Order of two Bloch levels at L in a hexagonal lattice with space group P3̄m1

A particle in the infinite continuum has H = −∇² + V, with

V = −0.05 C₁ − 0.05 C₂
C₁ = cos z
C₂ = cos(x − z) + cos(y + z) + cos(x − y + z)

The coordinates are the phases bᵢ·r of the cell's reciprocal basis, so ∇² = ∂x² + ∂x∂y + ∂y² + 0.5∂z², with energies in units of ħ²b₁²/2m. Reciprocal vectors G = (h, j, l) have integer entries, and |G|² = h² + hj + j² + 0.5l².

At Bloch vector k = (1/2, 0, 1/2), sector A is even under (x, y, z) → (−x, −x + y, −z), and odd under (x, x − y, z). Sector B is odd under (x, x − y, z) and (−x, −x + y, −z). Bound their lowest levels, E_A and E_B, and Δ = E_B − E_A.

Bounds are rounded outwards (lower ones down, upper ones up). Percentages, and bounds on Δ for this V, come from the printed numbers.

Term by term, V ≥ v = −(0.05×1 + 0.05×3) = −0.2.

Sector A has symmetrized waves of kinetic energy 0.875, 1.875, 1.875, …, of which ten are needed.

function | kinetic energy t | mean square
f₁ = sin(x/2 − y) cos(z/2) | 0.875 | 1/4
f₂ = sin(3x/2 − y + z/2) − sin(x/2 + y + z/2) | 1.875 | 1
f₃ = sin(3x/2 − y − z/2) − sin(x/2 + y − z/2) | 1.875 | 1
f₄ = sin(x/2 − y) cos(3z/2) | 1.875 | 1/4
f₅ = sin(3x/2 − y − 3z/2) − sin(x/2 + y − 3z/2) | 2.875 | 1
f₆ = sin(3x/2 − 2y + z/2) + sin(x/2 − 2y − z/2) | 3.375 | 1
f₇ = sin(3x/2 − 2y + 3z/2) + sin(x/2 − 2y − 3z/2) | 4.375 | 1
f₈ = sin(3x/2 − 2y − 3z/2) + sin(x/2 − 2y + 3z/2) | 4.375 | 1
f₉ = sin(5x/2 − 2y + z/2) − sin(x/2 + 2y + z/2) | 5.375 | 1
f₁₀ = sin(5x/2 − y − 3z/2) − sin(3x/2 + y − 3z/2) | 5.875 | 1

C₁f₁ = (1/2) f₁ + (1/2) f₄
C₂f₁ = (1/4) f₃ + (1/4) f₅ + (1/4) f₆ + (1/4) f₇
Vf₁ = −0.025 f₁ − 0.0125 f₃ − 0.025 f₄ − 0.0125 f₅ − 0.0125 f₆ − 0.0125 f₇
C₁f₃ = (1/2) f₂ + (1/2) f₅
C₂f₃ = f₁ + (1/2) f₈ + (1/2) f₉ + (1/2) f₁₀
Vf₃ = −0.05 f₁ − 0.025 f₂ − 0.025 f₅ − 0.025 f₈ − 0.025 f₉ − 0.025 f₁₀

So f₁ has energy θ = 0.875 − 0.025 = 0.85, and squared couplings (after normalization) w₃ = 0.0125²×4 = 0.000625, w₄ = 0.025² = 0.000625, w₅ = 0.0125²×4 = 0.000625, w₆ = 0.0125²×4 = 0.000625 and w₇ = 0.0125²×4 = 0.000625. Orthogonal to f₁ and f₃, H ≥ t + v ≥ 1.875 − 0.2 = 1.675. So E = 0.8478 is a lower bound if the Schur complement of H − E on f₁ and f₃ is nonnegative. Each other function lowers that by at most the product of its couplings over t + v − E, which leaves 1/4 × [[a, b], [b, c]], with
a = 0.0022 − 0.000625/0.8272 − 0.000625/1.8272 − 0.000625/2.3272 − 0.000625/3.3272 ≥ 0.00064
c = 4.1088 − 0.0025/0.8272 − 0.0025/1.8272 − 0.0025/3.3272 − 0.0025/4.3272 − 0.0025/4.8272 ≥ 4.10256
|b| = |−0.05 − 0.00125/1.8272| ≤ 0.05069
As a > 0 and ac ≥ b², E_A ≥ 0.8478. From above, f₁ + u f₃ has energy (0.85 − 0.1 u + 7.5 u²)/(1 + 4 u²), and u = 0.012 gives E_A ≤ 0.8494.

Sector B starts at t = 0.875, 1.875, 1.875, …, of which ten are needed.

function | t | mean square
g₁ = sin(x/2 − y) sin(z/2) | 0.875 | 1/4
g₂ = cos(3x/2 − y + z/2) − cos(x/2 + y + z/2) | 1.875 | 1
g₃ = cos(3x/2 − y − z/2) − cos(x/2 + y − z/2) | 1.875 | 1
g₄ = sin(x/2 − y) sin(3z/2) | 1.875 | 1/4
g₅ = cos(3x/2 − y − 3z/2) − cos(x/2 + y − 3z/2) | 2.875 | 1
g₆ = cos(3x/2 − 2y + z/2) − cos(x/2 − 2y − z/2) | 3.375 | 1
g₇ = cos(3x/2 − 2y + 3z/2) − cos(x/2 − 2y − 3z/2) | 4.375 | 1
g₈ = cos(3x/2 − 2y − 3z/2) − cos(x/2 − 2y + 3z/2) | 4.375 | 1
g₉ = cos(5x/2 − 2y + z/2) − cos(x/2 + 2y + z/2) | 5.375 | 1
g₁₀ = cos(5x/2 − y − 3z/2) − cos(3x/2 + y − 3z/2) | 5.875 | 1

C₁g₁ = −(1/2) g₁ + (1/2) g₄
C₂g₁ = −(1/4) g₃ + (1/4) g₅ + (1/4) g₆ − (1/4) g₇
Vg₁ = 0.025 g₁ + 0.0125 g₃ − 0.025 g₄ − 0.0125 g₅ − 0.0125 g₆ + 0.0125 g₇
C₁g₃ = (1/2) g₂ + (1/2) g₅
C₂g₃ = −g₁ + (1/2) g₈ + (1/2) g₉ + (1/2) g₁₀
Vg₃ = 0.05 g₁ − 0.025 g₂ − 0.025 g₅ − 0.025 g₈ − 0.025 g₉ − 0.025 g₁₀

Here θ = 0.875 + 0.025 = 0.9, and w₃ = 0.0125²×4 = 0.000625, w₄ = 0.025² = 0.000625, w₅ = 0.0125²×4 = 0.000625, w₆ = 0.0125²×4 = 0.000625 and w₇ = 0.0125²×4 = 0.000625. Keeping g₁ and g₃, with E = 0.8977 below 1.875 − 0.2:
a = 0.0023 − 0.000625/0.7773 − 0.000625/1.7773 − 0.000625/2.2773 − 0.000625/3.2773 ≥ 0.00067
c = 3.9092 − 0.0025/0.7773 − 0.0025/1.7773 − 0.0025/3.2773 − 0.0025/4.2773 − 0.0025/4.7773 ≥ 3.9027
|b| = |0.05 − 0.00125/1.7773| ≤ 0.0493
As a > 0 and ac ≥ b², E_B ≥ 0.8977. From above, g₁ + u g₃ has energy (0.9 + 0.1 u + 7.5 u²)/(1 + 4 u²), and u = −0.013 gives E_B ≤ 0.8994.

So far 0.0483 ≤ Δ ≤ 0.0516, which already puts A lower. Now let P project on a sector's n functions of least kinetic energy, listed above or not. Ritz's upper bound ignores the rest. Schur's lower bound keeps the couplings to them, but lowers V to −0.2 among them. Aronszajn's lowers W = V + 0.2 ≥ 0 to WP(PWP)⁻¹PW, and also bounds the second level, which Temple's inequality needs.

sector | n | Ritz (upper) | Schur | Aronszajn | Temple | (upper − best lower)/splitting | time
A | 1 | 0.8500 | 0.8476 | 0.8477 | 0.8462 | 4.6% | 5 ms
A | 4 | 0.84879 | 0.84796 | 0.84797 | 0.84685 | 1.6% | 4 ms
A | 9 | 0.84821 | 0.84801 | 0.84801 | 0.84756 | 0.40% | 5 ms
A | 23 | 0.84802830 | 0.84802823 | 0.84802823 | 0.84802790 | 0.00014% | 6 ms
B | 1 | 0.9000 | 0.8975 | 0.8976 | 0.8959 | 4.8% | 5 ms
B | 4 | 0.89872 | 0.89791 | 0.89792 | 0.89675 | 1.6% | 5 ms
B | 9 | 0.89817 | 0.89797 | 0.89797 | 0.89751 | 0.40% | 5 ms
B | 23 | 0.89798883 | 0.89798877 | 0.89798877 | 0.89798843 | 0.00012% | 6 ms

Hence 0.04996047 ≤ Δ ≤ 0.04996060, and A is lower.

First-order perturbation theory gives Δ = 0.05. Second order gives 0.85 − 0.00125/1 − 0.000625/2 − 0.000625/2.5 − 0.000625/3.5 ≈ 0.8480089 for A, which is provably too low, by about 0.039% of |Δ|. For B it gives 0.9 − 0.00125/1 − 0.000625/2 − 0.000625/2.5 − 0.000625/3.5 ≈ 0.8980089, which is provably too high, by about 0.040% of |Δ|.

By Hellmann–Feynman, ⟨C⟩ is a level's slope in that term's amplitude. The means in the converged states are uncertified, and the last column is proved.

term | mean in f₁ | in state A | in g₁ | in state B | Δ without the term
C₁ | 1/2 | 0.52 | −1/2 | −0.47 | [−0.000001, 0.000001]
C₂ | 0 | 0.05 | 0 | 0.05 | [0.0499, 0.0500]